14 s and d bosons between the U(5) and O(6) limits: the lowest L = 2 level

In the interacting boson model of a nucleus, 14 bosons occupy one s and five d states. With n_d the number of d bosons, d̃_m = (−1)^m d_(−m) and T_k = [d† × d̃] coupled to rank k,
H = 50 n_d − Q·Q, Q = d†s + s†d̃,
in units of the quadrupole strength. Bound E, the lowest energy with angular momentum L = 2.

After allowing for any numerical error, bounds are rounded outwards (lower ones down, upper ones up), and gaps come from the printed numbers. In the pair matrices, diagonal elements are rounded down, and the others away from zero.

Q is a generator of O(6), and Q·Q = σ(σ + 4) − τ(τ + 3) in the labels of O(6) and O(5). So at L = 2, H = f − σ(σ + 4), with f = 50 n_d + τ(τ + 3), and E is at least the sum of the parts' minima. This L allows τ = 1, 2, 4, 5, 7, … with n_d = τ, τ + 2, …, and f is least at n_d = 1, τ = 1. With σ ≤ 14, E ≥ 54 − 252 ≥ −198.00. The two parts both conserve τ, and together are tridiagonal in n_d, since σ(σ + 4) = 14·18 − P†P with P = d̃·d̃ − s². At τ = 1 the diagonal is (−42, 26, 110, 210, 326, 458, 606) and the off-diagonal −(√2184, √3960, √4752, √4368, √3000, √1224), with no eigenvalue below −71.69. Next, τ = 2 has none below −38.67, τ = 4 none below 42.55 and τ = 5 none below 89.93, nor do the remaining τ. So E ≥ −71.69, which is sharp up to rounding, as these matrices are all of H.

H is also a sum over 91 pairs, once one-body terms are shared among 13 partners. On the pair states (s², d²) of spin 0, (sd, d²) of spin 2 and d² of spin 4, the pair Hamiltonian, rounded so that its lowest eigenvalues can only fall, is [−0.7693, −4.4722; −4.4722, 7.5384], [1.3846, 0; 0, 7.5384] and 7.5384, with lowest eigenvalues ≥ −2.7192, 1.3846 and 7.5384. So E ≥ 91·(−2.7192) ≥ −247.45. Fixing ⟨L·L⟩ = 6 gives −151.36. That optimum is no state, since its unrounded moments give ⟨|d†s − s†d̃|²⟩ ≈ −93 and ⟨T₃·T₃⟩ ≈ −7.6.

Squares of one-body operators can't be negative, so they can be subtracted from H first, as can any multiple of L·L − 6, which vanishes in this sector. The best choice, rounded, is O₁†·O₁ + 0.942 (L·L − 6), with O₁ = −0.5 d†s + 1.26 s†d̃. The pair matrices become [−0.8995, −1.6547; −1.6547, 17.7907], [−1.044, 0; 0, 12.1387] and −1.0493, with lowest eigenvalues ≥ −1.0449, −1.044 and −1.0493. So E ≥ 91·(−1.0493) ≥ −95.49. Unrounded, the bound is −95.07. Reoptimized, it falls to −119.43 without the squares of rank 2, while any other one kind can be left out to these digits.

The lowest L = 2 states of the three symmetry limits, and diagonalization (564 states), give upper bounds. The relaxations' moments are uncertified.
source | bound on E | ⟨n_d⟩ | ⟨n_d²⟩ | ⟨Q·Q⟩
U(5) vibrator | ≤ −41.99 | 1.00 | 1.00 | 92.00
O(6) γ-soft rotor | ≤ 62.01 | 6.20 | 42.23 | 248.00
SU(3) rotor | ≤ 241.81 | 9.02 | 84.75 | 209.43
diagonalization | ≤ −71.68 | 1.73 | 4.30 | 158.11
with squares (40 ms) | ≥ −95.07 | 1.07 | 3.91 | 148.78
pairs and L·L (20 ms) | ≥ −151.36 | 1.41 | 19.75 | 221.89
So −71.69 ≤ E ≤ −71.68, with the lower bound from the tridiagonal matrices. Relative to the quadrupole energy 158.11, the gaps are 80% for the separate Casimirs, 50% for pairs with ⟨L·L⟩ fixed and 15% with squares. Those last two fix only the mean of L·L, and mixing 3/406 of the true L = 28 level into the L = 0 one meets that at the energy (3/406)·686.00 + (403/406)·(−98.77) ≈ −92.97, which no positivity condition could exclude.

Two lower bounds and the upper bound, for even L up to 8:
L | tridiagonal | with squares | E ≤
0 | −98.78 | −99.33 | −98.77
2 | −71.69 | −95.07 | −71.68
4 | −38.67 | −81.89 | −38.66
6 | −0.43 | −61.17 | −0.42
8 | 42.55 | −32.92 | 42.56
E(2) − E(0) lies between 27.08 and 27.10, and the ratio [E(4) − E(0)]/[E(2) − E(0)] between 2.21 and 2.22, which excludes a harmonic vibrator's 2 and a rigid rotor's 10/3.